A moment bootstrap for the t–J model on a chain with four-rings and four sites per cell at n = 1/4

Spin-½ electrons move on an infinite one-dimensional lattice with sites A, B, C and D in each cell, and the operators c are projected so that no site is doubly occupied. Each cell's bonds, with the far end's cell offset in brackets, are of four types:
  α: A–B
  β: B–D
  γ: C–D
  δ: A–B(1), B–A(1)
Coordination numbers are 3 for A, 4 for B, 1 for C, and 2 for D.

  H = Σ_bonds [−t T_ij + J(S_i·S_j − (1/4) n_i n_j)],

with T_ij = Σ_σ (c†_iσ c_jσ + h.c.), n_i = n_i↑ + n_i↓ and S_i the spin at i. Here t = 1 and J = 0.5. There are n = 1/4 electrons per site, or 1 per cell, and e is the ground-state energy per site. Which families of operators raise the lower bound on e most?

Bounds on e are rounded outwards (lower ones down, upper ones up). Gaps and percentages come from the rounded bounds.

For any operators O_a, the matrix ⟨O_a† O_b⟩ is positive semidefinite. The expectation values (moments) of a ground state averaged over the symmetries of H obey this. So the least energy of all symmetric moments that do, and that have the given density, is a lower bound, which a sum of squares certifies. Sites are named by position, so B1 is site B of cell 1. The equations of motion
  [c↑(A1), H] = −[c↑(B0) + c↑(B1) + c↑(B2)] − 0.125 [n(B0) + n(B1) + n(B2)] c↑(A1) + 0.25([S(B0) + S(B1) + S(B2)]·σ c(A1))↑ + 0.5 n(A1) [c↑(B0) + c↑(B1) + c↑(B2)] − (S(A1)·σ [c(B0) + c(B1) + c(B2)])↑,
  [c↑(B1), H] = −[c↑(A0) + c↑(A1) + c↑(D1) + c↑(A2)] − 0.125 [n(A0) + n(A1) + n(D1) + n(A2)] c↑(B1) + 0.25([S(A0) + S(A1) + S(D1) + S(A2)]·σ c(B1))↑ + 0.5 n(B1) [c↑(A0) + c↑(A1) + c↑(D1) + c↑(A2)] − (S(B1)·σ [c(A0) + c(A1) + c(D1) + c(A2)])↑,
  [c↑(C0), H] = −c↑(D0) − 0.125 n(D0) c↑(C0) + 0.25(S(D0)·σ c(C0))↑ + 0.5 n(C0) c↑(D0) − (S(C0)·σ c(D0))↑
suggest which O to try, with σ the Pauli matrices.

Positive density matrices on single bonds, kept throughout, give e ≥ −0.79490. At that optimum the amplitudes g = ⟨c†_i↑ c_j↑⟩ around site B have Σg² = 3 × 0.233² + 0.086² ≈ 0.170, within Pauli's limit ⟨n↑⟩(1 − ⟨n↑⟩) = 0.247 × 0.753 ≈ 0.186. Operators are taken from windows: those of radius 0 to 5, counted in bonds, around the site D0 hold 1, 3, 6, 10, 18 and 26 sites. Taking as O every c_i and c†_i in the largest window gives −0.63980. That optimum has Σg² = 0.149² + 0.124² + 2 × 0.143² ≈ 0.078. The site is empty, spin up or spin down with probabilities 0.553, 0.2235 and 0.2235, and Cauchy–Schwarz limits Σg² to 0.553 × 0.2235 ≈ 0.124. With windows of radius 0, 1, 2, 3 and 5 this bound is −0.79490, −0.79490, −0.77184, −0.66276 and −0.63980.

Upper bounds come from trial states. Uncorrelated sites, filled at random, have energy −5/512. A Fermi sea with one fixed spin direction on each site (a net spin of 0.12 per site) gives e ≤ −0.50705. Matrix-product states of bond dimension 16, 40 and 100 give e ≤ −0.54274, −0.54801 and −0.54885. A gap is the distance from a lower bound to −0.54885, relative to the energy −5/512 + 0.54885 ≈ 0.53908 gained over the uncorrelated sites.

Each round now tries every remaining family and keeps the best. One-site operators fill the window of radius 3, and the others that of radius 2, which has 5 bonds. Here a pair i, j is a bond; a triple i, j, k is any three connected sites; l is two bonds from i; ñ_i = n_i − 2/3. Adjoints and all spin components are included. The 5-site ρ is the density matrix of the sites A0 B0 C0 D0 A1. A ground state also has ⟨[H, O]⟩ = 0, which is tried for number-conserving O of low degree whose equation needs no new moments. Trials above a size limit were skipped. Each entry is the rise of the rounded lower bound, in percent of the distance 0.09095 from −0.63980 to the upper bound, and 0 stands for anything under 0.05.
family | new moments at first | round 1 | round 2 | round 3 | round 4 | round 5
{n_i, S_i, c†_i c_j} | 98 | 4.0 | 4.3 | 0 | 0 | 0
c_i c_j | 14 | 0 | 0 | 0 | 0 | 0
ñ_i c_j | 139 | 9.2 | 6.6 | 2.9 | not tried | not tried
S_i c_j | 152 | 52.9 | kept | kept | kept | kept
S_i S_j | 16 | 0 | 0 | 0 | 0 | 0
ñ_i ñ_j | 12 | 0 | 0 | 0 | 0 | 0
c†_i c_j c_k | 616 | 35.5 | 14.0 | kept | kept | kept
ñ_i ñ_j c_k | 334 | 2.1 | 3.5 | 2.5 | not tried | not tried
c_i c_j c_k | 122 | 0 | 0 | 1.3 | 0.2 | kept
S_i c_l | 200 | 4.3 | 9.2 | 3.4 | kept | kept
5-site ρ | 583 | 20.6 | 1.7 | 0.9 | 0.1 | 0.1
⟨[H, O]⟩ = 0 | 0 | no equations | no equations | 0.2 | 0.1 | 0.1
Once S_i c_j is in, the gain from S_i c_l grows from 4.3% to 9.2%. Most of what 5-site ρ offered in round 1 is also supplied by S_i c_j.

In the ladder each row adds to those above it. The last columns are some uncertified means at one optimum. Sums and limits use their unrounded values.
added | moments | largest matrix | seconds for this solve alone | lower bound | gap | T_ij on α | T_ij on β | T_ij on γ | T_ij on δ | S_i·S_j on δ | Σg² | its Cauchy–Schwarz limit
bonds only | 16 | 2 | <0.1 | −0.79490 | 46% | 0.932 | 0.345 | 0.038 | 0.932 | 0.000 | 0.170 | 0.125
c_i | 73 | 26 | <0.1 | −0.63980 | 17% | 0.595 | 0.496 | 0.150 | 0.572 | −0.086 | 0.078 | 0.124
S_i c_j | 225 | 36 | 0.1 | −0.59169 | 7.9% | 0.521 | 0.523 | 0.238 | 0.495 | −0.032 | 0.065 | 0.122
c†_i c_j c_k | 846 | 78 | 1 | −0.57893 | 5.6% | 0.499 | 0.507 | 0.225 | 0.498 | −0.030 | 0.063 | 0.122
S_i c_l | 1080 | 92 | 2 | −0.57580 | 5.0% | 0.497 | 0.510 | 0.219 | 0.493 | −0.030 | 0.062 | 0.122
c_i c_j c_k | 1080 | 92 | 2 | −0.57562 | 5.0% | 0.495 | 0.511 | 0.220 | 0.493 | −0.030 | 0.062 | 0.122
⟨[H, O]⟩ = 0 | 1080 | 92 | 2 | −0.57549 | 4.9% | 0.498 | 0.509 | 0.210 | 0.496 | −0.030 | 0.062 | 0.123

From the bound −0.57549 after round 5, leaving out c_i costs 0.06493; S_i c_j costs 0.00798; c†_i c_j c_k costs 0.00772; S_i c_l costs 0.00207; c_i c_j c_k costs 0.00018; ⟨[H, O]⟩ = 0 costs 0.00013.

The gap 0.02664 of the best bound splits among the terms of H by the difference of their uncertified means:
term | coefficient per site | mean in the bound | in the best trial state | part of the gap
T_ij on α bonds | −0.25 | 0.498 | 0.508 | −0.003
S_i·S_j on α bonds | 0.125 | −0.046 | −0.050 | −0.001
n_i n_j on α bonds | −1/32 | 0.089 | 0.073 | 0.001
T_ij on β bonds | −0.25 | 0.509 | 0.507 | 0.001
S_i·S_j on β bonds | 0.125 | −0.007 | −0.011 | −0.001
T_ij on γ bonds | −0.25 | 0.210 | 0.262 | −0.013
T_ij on δ bonds | −0.5 | 0.496 | 0.417 | 0.040
S_i·S_j on δ bonds | 0.25 | −0.030 | −0.019 | 0.003
Four smaller terms, not listed, make up −0.0002.

Result: −0.57549 ≤ e ≤ −0.54885, a gap of 4.9%. The best mean-field energy found, −0.50705, is too high by 0.04180 to 0.06844.